Beyond T2 with three-electron density matrices: dithioglyoxal (SCHCHS), (8e, 8o)

The model geometry is planar C2h, with these bond lengths in Å: C1–S1, C2–S2 1.62; C1–C2 1.46; C1–H1, C2–H2 1.10. Angles: S1–C1–C2 123°, H1–C1–C2 115°. Dihedral: S1–C1–C2–S2 180°. H is the Coulomb Hamiltonian of 8 electrons in the 8 natural orbitals of a ¹Ag CASSCF/cc-pVDZ solution, with 19 inner orbitals (9 ag, 1 bg, 1 au, 8 bu) kept full. This finite model is defined by its integrals in double precision, and its lower bounds say nothing about the continuum.

Orbitals (C2h labels; main atomic weights):
1 (bu): σ(C–S); S 3p 48%, C 2p 34%
2 (ag): σ(C–S); S 3p 54%, C 2p 34%
3 (au): π(C–S, C–C); C 2p 59%, S 3p 40%
4 (bg): π(C–S); S 3p 72%, C 2p 27%
5 (au): π*(C–S); S 3p 60%, C 2p 40%
6 (bg): π*(C–S, C–C); C 2p 72%, S 3p 27%
7 (bu): σ*(C–S); S 3p 45%, C 2p 21%, C 2s 18%
8 (ag): σ*(C–S); S 3p 39%, C 2p 30%

The determinant Φ with occupations |22220000⟩ lies at −871.9123 hartree. E is H's lowest singlet eigenvalue, in millihartree (mEh) from there, and −E will be called the correlation energy. How much of the gap that the two-electron conditions leave do the four three-electron conditions close, and which of them matter?

Energy bounds are rounded outwards (lower ones down, upper ones up). The gaps and percentages that follow come from the printed numbers, except the last sentence's shares, which are rounded to add up to 100%.

⟨H⟩ is linear in the one- and two-electron density matrices (the moments), so its minimum under conditions that every state obeys is a lower bound, here certified in interval arithmetic. The minimizing moments are called the optimum. With annihilators a, occupations n = a†a and their total N, ⟨B†B⟩ ≥ 0 for any linear combination B of monomials aa (D), a†a† (Q) or a†a (G). For aaa (T1) or a†aa (T2), the three-electron terms cancel in ⟨B†B + BB†⟩ ≥ 0. The moments are spin-invariant, and obey the sum rules ⟨X(N − 8)⟩ = ⟨XS_z⟩ = 0 for X = 1 or a†a.

Full CI (468 ¹Ag functions) gives a state Ψ with the leading weights |22220000⟩ 0.886, |22111100⟩ 0.030, |22202000⟩ 0.029, |22022000⟩ 0.0073, |22020200⟩ 0.0057, |11220011⟩ 0.0047. Ψ proves E ≤ −113.6590 and is numerically exact, so a lower bound's gap to that is its own slack. With two-electron moments alone:
conditions | E ≥ | gap | gap over −E | seconds
DQG | −123.16 | 9.501 | 8.4% | 0.3
DQG+T1 | −116.41 | 2.751 | 2.4% | 0.7
DQG+T1+T2 | −114.058 | 0.399 | 0.35% | 3.3

T1 and T2 each ask only that a sum of two squares be positive. With three-electron moments as further unknowns, each square can be held positive alone: ⟨B†B⟩ ≥ 0 for B of type aaa (D3) and a†a†a† (Q3), which add up to T1, and a†aa (E3) and a†a†a (F3), which add up to T2. The sum rules, now also with X = a†a†aa, tie the 56 electron triples to the 28 pairs. The unknowns grow from 316 to 4,348, and the new conditions are matrices of these sizes, by spatial symmetry.
operators | ag | bg | au | bu
D3, Q3, spin 1/2 | 42 | 42 | 42 | 42
D3, Q3, spin 3/2 | 14 | 14 | 14 | 14
E3, F3, spin 1/2 | 128 | 128 | 128 | 128
E3, F3, spin 3/2 | 56 | 56 | 56 | 56

Each line below adds some of them to DQG+T1+T2. An eigenvalue is the least value of a condition's mean square over B with coefficients of norm 1, and the last column has those below −10⁻⁵ of the conditions left out, at the optimum found. That optimum is uncertified. Its three-electron moments do not enter ⟨H⟩ and need not be unique, so one violated inequality can sometimes be mended at no cost, even where the whole condition cannot.
added | E ≥ | gap over −E | share of the DQG+T1+T2 gap closed | seconds | eigenvalues
D3 and Q3 | −114.058 | 0.35% | 0% | 69 | E3 −0.0029, F3 −0.0032
E3 | −113.7532 | 0.083% | 76% | 77 | D3 −0.00004, Q3 −0.00082, F3 −0.0012
F3 | −113.7597 | 0.089% | 75% | 80 | D3 −0.00074, Q3 −0.00009, E3 −0.00094
E3 and F3 | −113.6858 | 0.024% | 93% | 82 | D3 −0.00002, Q3 −0.00003
all four | −113.6855 | 0.023% | 93% | 83 | –

With D3 and Q3, the optimum violates F3, for example on orbitals 2 [σ(C–S)], 3 [π(C–S, C–C)], 4 [π(C–S)], 5 [π*(C–S)], 6 [π*(C–S, C–C)] and 7 [σ*(C–S)]. Take B₁ = a†₅↑a†₆↑a₃↓, B₂ = a†₄↑a†₅↑a₅↓, B₃ = a†₃↑a†₅↑a₆↓ and B₄ = a†₂↑a†₅↑a₇↓.
rounded mean of | Ψ | optimum
B₁†B₁ = n₃↓(1−n₅↑)(1−n₆↑) = n₃↓ − n₃↓n₅↑ − n₃↓n₆↑ + n₃↓n₅↑n₆↑ | 0.90239 | 0.90215
B₂†B₂ = (1−n₄↑)(1−n₅↑)n₅↓ | 0.01002 | 0.01003
B₃†B₃ = (1−n₃↑)(1−n₅↑)n₆↓ | 0.00614 | 0.00636
B₄†B₄ = (1−n₂↑)(1−n₅↑)n₇↓ | 0.00287 | 0.00315
B₁†B₂ = (1−n₅↑)a†₃↓a†₄↑a₆↑a₅↓ | 0.09270 | 0.09298
B₁†B₃ = (1−n₅↑)a†₃↑a†₃↓a₆↓a₆↑ | −0.07238 | −0.07296
B₁†B₄ = (1−n₅↑)a†₂↑a†₃↓a₇↓a₆↑ | −0.01089 | −0.01119
B₂†B₃ = −(1−n₅↑)a†₃↑a†₅↓a₆↓a₄↑ | −0.00774 | −0.00751
B₂†B₄ = −(1−n₅↑)a†₂↑a†₅↓a₇↓a₄↑ | −0.00202 | −0.00223
B₃†B₄ = −(1−n₅↑)a†₂↑a†₆↓a₇↓a₃↑ | 0.00166 | 0.00186
For B = B₁ − 6B₂ + 5B₃ − 4B₄, the last column gives ⟨B†B⟩ = 0.90215 + 36×0.01003 + 25×0.00636 + 16×0.00315 − 12×0.09298 − 10×0.07296 + 8×0.01119 + 60×0.00751 − 48×0.00223 − 40×0.00186 = −0.01405, against 0.01449 in Ψ. T2 lets this pass, because the optimum's ⟨BB†⟩ is about 3.0, which makes up for it. Imposing this 4×4 block alone gains next to nothing.

With E3, the optimum violates F3, for example on orbitals 1 [σ(C–S)], 3 [π(C–S, C–C)], 4 [π(C–S)], 5 [π*(C–S)] and 6 [π*(C–S, C–C)]. Take B₁ = a†₆↑a†₆↓a₁↓, B₂ = a†₅↑a†₅↓a₁↓, B₃ = a†₄↑a†₄↓a₁↓ and B₄ = a†₃↑a†₃↓a₁↓.
rounded mean of | Ψ | optimum
B₁†B₁ = n₁↓(1−n₆↑)(1−n₆↓) = n₁↓ − n₁↓n₆↑ − n₁↓n₆↓ + n₁↓n₆↑n₆↓ | 0.93874 | 0.93870
B₂†B₂ = n₁↓(1−n₅↑)(1−n₅↓) | 0.90859 | 0.90833
B₃†B₃ = n₁↓(1−n₄↑)(1−n₄↓) | 0.03416 | 0.03417
B₄†B₄ = n₁↓(1−n₃↑)(1−n₃↓) | 0.01484 | 0.01460
B₁†B₂ = n₁↓a†₅↑a†₅↓a₆↓a₆↑ | 0.01570 | 0.01570
B₁†B₃ = n₁↓a†₄↑a†₄↓a₆↓a₆↑ | −0.05338 | −0.05304
B₁†B₄ = n₁↓a†₃↑a†₃↓a₆↓a₆↑ | −0.07779 | −0.07779
B₂†B₃ = n₁↓a†₄↑a†₄↓a₅↓a₅↑ | −0.16581 | −0.16634
B₂†B₄ = n₁↓a†₃↑a†₃↓a₅↓a₅↑ | −0.08411 | −0.08416
B₃†B₄ = n₁↓a†₃↑a†₃↓a₄↓a₄↑ | 0.01895 | 0.01860
For B = 2B₁ + 4B₂ + 13B₃ + 17B₄, the last column gives ⟨B†B⟩ = 4×0.93870 + 16×0.90833 + 169×0.03417 + 289×0.01460 + 16×0.01570 − 52×0.05304 − 68×0.07779 − 104×0.16634 − 136×0.08416 + 442×0.01860 = −0.03831, against 0.23262 in Ψ. T2 lets this pass, because the optimum's ⟨BB†⟩ is about 3.6, which makes up for it. Imposing this 4×4 block alone gains next to nothing.

With F3, the optimum violates E3, for example on orbitals 1, 2 [σ(C–S)], 5 [π*(C–S)], 6 [π*(C–S, C–C)] and 7, 8 [σ*(C–S)]. Take B₁ = a†₅↓a₂↑a₁↓, B₂ = a†₅↓a₂↓a₁↑, B₃ = a†₅↓a₆↓a₅↑ and B₄ = a†₅↓a₈↓a₇↑.
rounded mean of | Ψ | optimum
B₁†B₁ = n₁↓n₂↑(1−n₅↓) = n₁↓n₂↑ − n₁↓n₂↑n₅↓ | 0.92168 | 0.92136
B₂†B₂ = n₁↑n₂↓(1−n₅↓) | 0.92143 | 0.92110
B₃†B₃ = n₅↑(1−n₅↓)n₆↓ | 0.01508 | 0.01499
B₄†B₄ = (1−n₅↓)n₇↑n₈↓ | 0.00272 | 0.00250
B₁†B₂ = (1−n₅↓)a†₁↓a†₂↑a₂↓a₁↑ | −0.00254 | −0.00252
B₁†B₃ = (1−n₅↓)a†₁↓a†₂↑a₆↓a₅↑ | −0.00827 | −0.00797
B₁†B₄ = (1−n₅↓)a†₁↓a†₂↑a₈↓a₇↑ | −0.03197 | −0.03174
B₂†B₃ = (1−n₅↓)a†₁↑a†₂↓a₆↓a₅↑ | 0.00888 | 0.00868
B₂†B₄ = (1−n₅↓)a†₁↑a†₂↓a₈↓a₇↑ | 0.03587 | 0.03584
B₃†B₄ = (1−n₅↓)a†₅↑a†₆↓a₈↓a₇↑ | 0.00202 | 0.00189
For B = B₁ − B₂ − 2B₃ + 26B₄, the last column gives ⟨B†B⟩ = 0.92136 + 0.92110 + 4×0.01499 + 676×0.00250 + 2×0.00252 + 4×0.00797 − 52×0.03174 + 4×0.00868 − 52×0.03584 − 104×0.00189 = −0.04666, against 0.07807 in Ψ. T2 lets this pass, because the optimum's ⟨BB†⟩ is about 38, which makes up for it. Imposing this 4×4 block alone gains next to nothing.

The optima can be compared with Ψ. In this selection, n with no arrow counts both spins, and S is an orbital's spin.
rounded mean of | Ψ | all four | DQG+T1+T2 | DQG
n₁ | 1.976 | 1.976 | 1.976 | 1.973
n₂ | 1.974 | 1.974 | 1.974 | 1.970
n₃ | 1.926 | 1.926 | 1.926 | 1.922
n₄ | 1.887 | 1.887 | 1.887 | 1.860
n₅ | 0.123 | 0.123 | 0.124 | 0.149
n₆ | 0.064 | 0.064 | 0.064 | 0.070
n₇ | 0.025 | 0.025 | 0.026 | 0.029
n₈ | 0.024 | 0.024 | 0.024 | 0.027
a†₅↑a†₅↓a₄↓a₄↑ | −0.167 | −0.167 | −0.168 | −0.209
a†₅↑a†₅↓a₃↓a₃↑ | −0.085 | −0.085 | −0.085 | −0.081
a†₆↑a†₆↓a₃↓a₃↑ | −0.079 | −0.079 | −0.079 | −0.114
S₃·S₄ | −0.021 | −0.021 | −0.021 | −0.015
S₃·S₅ | −0.012 | −0.012 | −0.012 | −0.014

So −113.6855 ≤ E ≤ −113.6590. The three-electron conditions divide the gap by about 0.399/0.0265 = 15, for 25 times the run time. What is left is the sum of the certificate's squares in Ψ. In the one found, before rounding, E3 holds 50%, F3 holds 48% and the others 2%.